Delsarte–Yudin and Cohn–Woo three-point bounds for 7 axes on ℝP⁴ with the Riesz repulsion 1/r²

N = 7 undirected axes in ℝ⁵ act as classical particles. Two at an angle θ have the distance r = sin θ. The energy E sums 1/r² over all 21 pairs, and E₀ is its minimum.

Bounds are rounded outwards (lower ones down, upper ones up) after allowing for numerical error, which can move even a round value. The percentages that pairs and triples leave or close come from the printed bounds.

With t = cos²θ, a pair has f(t) = 1/(1 − t). The zonal polynomials of ℝP⁴ are P₁ = (5t − 1)/4, P₂ = (21t² − 14t + 1)/8, P₃ = (429t³ − 495t² + 135t − 5)/64, P₄ = (2431t⁴ − 4004t³ + 2002t² − 308t + 7)/128, … By the addition theorem, each structure factor S_k = 1 + (2/7) Σ_pairs P_k(t) is a sum of squares. For h = Σ c_k P_k,
E = 24.5 c₀ − 3.5 h(1) + Σ_pairs (f − h) + 3.5 Σ_(k≥1) c_k S_k,
so E₀ ≥ 24.5 c₀ − 3.5 h(1) if h ≤ f and c₁, c₂, … ≥ 0.

Where should h touch f? The uniform moments are ⟨t^j⟩ = 1/5, 3/35, … If S₁ to S_m vanished, a particle's 6 partners would have Σ t^j = 7⟨t^j⟩ − 1 = 2/5, −2/5, … up to j = m. Rule m, the Gauss or Radau quadrature for these sums, puts w partners at each root t of a polynomial. As f's derivatives are nonnegative, its Hermite interpolant there is an h ≤ f. Each has c_k ≥ 0, and proves E₀ ≥ 3.5 Σ w f. The last column is the rule's own 1 + Σ w P_(m+1)(t), which no real configuration can make negative. All entries are calculated from the unrounded t and w.
m | polynomial | t (w) | f(t) | lower bound | S_(m+1)
1 | 15t − 1 | 1/15 (6) | 1.071 | 22.4999 | 1.1
At m = 2, the rule has a root outside (0, 1). Rule 1 has S₃ = 1.2, S₄ = 0.73, S₅ = 1.3, S₆ = 0.81, S₇ = 1.1, and nothing negative up to k = 12, so by duality those degrees add nothing.

The tangent at t = 0.05 is, to 5 decimals,
h = 1.05263 + 1.10803(t − 0.05)
= 0.99723 + 1.10803t
= 1.21884 + 0.88643 P₁.
Here f − h = (t − 0.05)² f⁽²⁾(ξ)/2 ≥ 0, h(1) = 2.1053 and E₀ ≥ 22.493.

Rule 1 needs equiangular axes with Σ_z (x·z)(z·y) = (7/5) x·y. Among the 5 triangles on a pair, positive minus negative products of cosines would number (−3/5)/√t = −2.3238, so 1.3381 would be positive, which isn't an integer. About one particle, each of its partners would see others at azimuthal cosines 0.205 (×1.338), −0.348 (×3.662), so (from the unrounded values) their structure factors on S³ would start 0, 0, 1.71, 0.98, 0.66, 1.42.

For three distinct particles x, y, z let u = x·y, v = x·z, p = y·z − uv and q = (1 − u²)(1 − v²). The zonal polynomials of the azimuths about x become Q₀ = 1, Q₁ = p, Q₂ = (4p² − q)/3, Q₃ = 2p³ − pq, Q₄ = (16p⁴ − 12p²q + q²)/5, Q₅ = (16p⁵ − 16p³q + 3pq²)/3, … Averaged over triples, for i, j of the parity of k, M_k[i, j] = 5⟨u^i v^j Q_k⟩ + ⟨u^(i+j) (1 − u²)^k⟩ is positive semidefinite, by the same addition theorem, and the Gram determinant requires q ≥ p². A semidefinite program adds this up to total degree D, and interval arithmetic verifies its bound.
D | moments | nearest shells t (w) with w > 0.06, uncertified | lower bound | seconds
8 | 14 | 0.07 (6) | no gain | 0.2
12 | 33 | 0.07 (6) | no gain | 0.4
16 | 63 | 0.07 (6) | no gain | 1.2
20 | 107 | 0.07 (6) | no gain | 6.5

The best of 1000 numerical descents has, numerically, 3 kinds of site (4 + 2 + 1). Its pairs lie at t = 0 (×2), 0.015 (×4), 0.069 (×8), 0.097 (×4), 0.134 (×2), 0.140 (×1), where f = 1.000, 1.015, 1.074, 1.108, 1.154, 1.163 (at the unrounded t). Its verified energy gives 22.4999 ≤ E₀ ≤ 22.5548. Random positions average 31.500, so the correlation energy (the amount that the upper bound saves) is 8.945. Pairs alone leave 0.61% of the correlation energy. Triples close 0% of that at D = 8, 0% at D = 12, 0% at D = 16 and 0% at D = 20, leaving 0.61%.